Both bounds from the moments of r₁₂: masses 3/2 and 1 with the repulsion 1/(6r)

In the 3D continuum, two particles around a fixed centre have, in scaled units,
H = p₁²/3 + p₂²/2 − 1/r₁ − 1/r₂ + V, with V = 1/(6r₁₂).
Bound the lowest energy E.

Final and intermediate bounds are rounded outwards (lower ones down, upper ones up), with their terms rounded in the safe direction and Δ down. Gaps come from the printed bounds.

1. The bare state. Without V the ground state is φ = exp(−3r₁/2 − r₂), at −5/4, and the next level is 3/8 higher. That alone gives E ≥ −1.25. Convolving the two clouds gives u = r₁₂ the density −(20.736u − 12.96u²)e^(−2u) + (20.736u + 8.64u²)e^(−3u), so
⟨1/u⟩ = 0.744, ⟨u⟩ = 1.852, ⟨u²⟩ = 13/3, ⟨u³⟩ = 27491/2250, ⟨u⁴⟩ = 725/18, ⟨u⁵⟩ = 410329/2700.

2. Lower bounds. For any f(u), write ⟨f⟩φ as fφ plus a part orthogonal to φ. A state's overlap with the first is limited by its ⟨V⟩, and with the second by its excitation energy, through Cauchy–Schwarz. So E ≥ −5/4 + Δ whenever 0 < Δ < 3/8 and ⟨f⟩²/Δ ≥ ⟨f²/V⟩ + Var f/(3/8 − Δ).
f = 1 is Bazley's choice: ⟨1/V⟩ ≤ 11.112 allows Δ = 0.08999, so E ≥ −1.16001.
f = 1 − 0.2u: f² = 1 − 0.4u + 0.04u², ⟨f⟩ ≥ 0.6296, ⟨f²/V⟩ ≤ 3.6444 and Var f ≤ 0.03614. As 0.6296²/0.10491 ≥ 3.6444 + 0.03614/(3/8 − 0.10491), E ≥ −1.14509.
f = 1 − 0.36u + 0.04u²: f² = 1 − 0.72u + 0.2096u² − 0.0288u³ + 0.0016u⁴, ⟨f⟩ ≥ 0.50661, ⟨f²/V⟩ ≤ 2.2566 and Var f ≤ 0.03073. As 0.50661²/0.10821 ≥ 2.2566 + 0.03073/(3/8 − 0.10821), E ≥ −1.14179.

3. Upper bounds. The trial state g(u)φ lies ⟨(5/6)g′² + Vg²⟩/⟨g²⟩ above −5/4.
g = 1: E ≤ −5/4 + 0.124 = −1.126.
g = 1 + 0.09u: g² = 1 + 0.18u + 0.0081u² and g′² = 0.0081, so E ≤ −5/4 + (0.00675 + 0.15651)/1.3684 ≤ −1.13069.
A quadratic term would gain less than 0.0002 (uncertified).

Result: −1.14179 ≤ E ≤ −1.13069. Relative to the trial energy's rise above step 1, 0.11931, the gaps are 24.6% (constant f), 12.1% (linear f) and 9.3% (quadratic f). A large basis gives −1.13161 (uncertified), 0.01018 above the lower bound and 0.00092 below the upper.